Three different atoms in a one-dimensional trap

Atoms A, B and C of masses 2, 4 and 1 move on a continuous line, each in a harmonic trap with ħ = ω = 1. Pairs repel by gδ(x − x′), with g(AB) = 0.5, g(AC) = 3 and g(BC) = 2. E is the third level of odd parity of the internal motion, without the centre of mass's ½.

Bounds are rounded outwards (lower ones down, upper ones up). Gaps come from the printed numbers.

In mass-scaled coordinates this is a plane oscillator, where a pair of reduced mass μ makes a δ line of strength γ = g√μ: 0.5√(4/3) = 0.57735 for AB, 3√(2/3) = 2.4495 for AC and 2√(4/5) = 1.7889 for BC. Each ordering fills a wedge of angle φ, with cos²φ = (4/3) × (2/3)/2² = 2/9 (61.874°) for BAC, cos²φ = (4/3) × (4/5)/4² = 1/15 (75.037°) for ABC and cos²φ = (2/3) × (4/5)/1² = 8/15 (43.089°) for ACB. Free levels are 2, 2, 4, 4, 4, 4, 6, 6, …, and hard cores on all three pairs give 1 + 180°/43.089° in ACB, so 4 ≤ E ≤ 5.178.

Weinstein weakens each line by letting it act on only n Hermite modes. With G their free resolvent, each negative eigenvalue of 1/γ + G(ε) is a level lifted above ε. One mode for each line lifts this level by less than 0.01.

Rayleigh–Ritz with polynomials in each wedge's polar coordinates gives upper bounds. Gaps are relative to the shift from 4, about 0.298.
n | trial functions | lower | upper | gap | time
1 | hard cores | 4.00 | 5.18 | 396% | 0.098 s
2 | 18 | 4.29 | 4.50 | 70% | 0.13 s
4 | 60 | 4.29835 | 4.29852 | 0.057% | 0.14 s
8 | 126 | 4.2984066 | 4.2984134 | 0.0023% | 0.21 s
16 | 270 | 4.29841221 | 4.29841321 | 0.00034% | 0.46 s
So 4.29841221 ≤ E ≤ 4.29841321. Eight modes give 4.135 without AB (whose trial ⟨V⟩ is 0.008), 4.071 without AC (whose trial ⟨V⟩ is 0.093) and 4.001 without BC (whose trial ⟨V⟩ is 0.210).

The same methods enclose the other low levels of this symmetry.
level | free | bounds (lower at n = 8) | all cores hard
lowest | 2 | [2.442071, 2.442080] | 1 + 180°/75.037° ≈ 3.399 in ABC
second | 2 | [3.136174, 3.136219] | 1 + 180°/61.874° ≈ 3.909 in BAC
fourth | 4 | [4.395119, 4.395143] | 3 + 180°/75.037° ≈ 5.399 in ABC
fifth | 4 | [4.782433, 4.782435] | 1 + 360°/75.037° ≈ 5.798 in ABC
sixth | 4 | [5.05813, 5.05831] | 3 + 180°/61.874° ≈ 5.909 in BAC

Scaling all couplings:
g(AB), g(AC), g(BC) | lower at n = 16 | upper
0.05, 0.3, 0.2 | 4.0253882 | 4.0253883
0.25, 1.5, 1 | 4.1405591 | 4.1405594
1, 6, 4 | 4.5596579 | 4.5596603
5, 30, 20 | 5.0310470 | 5.0310474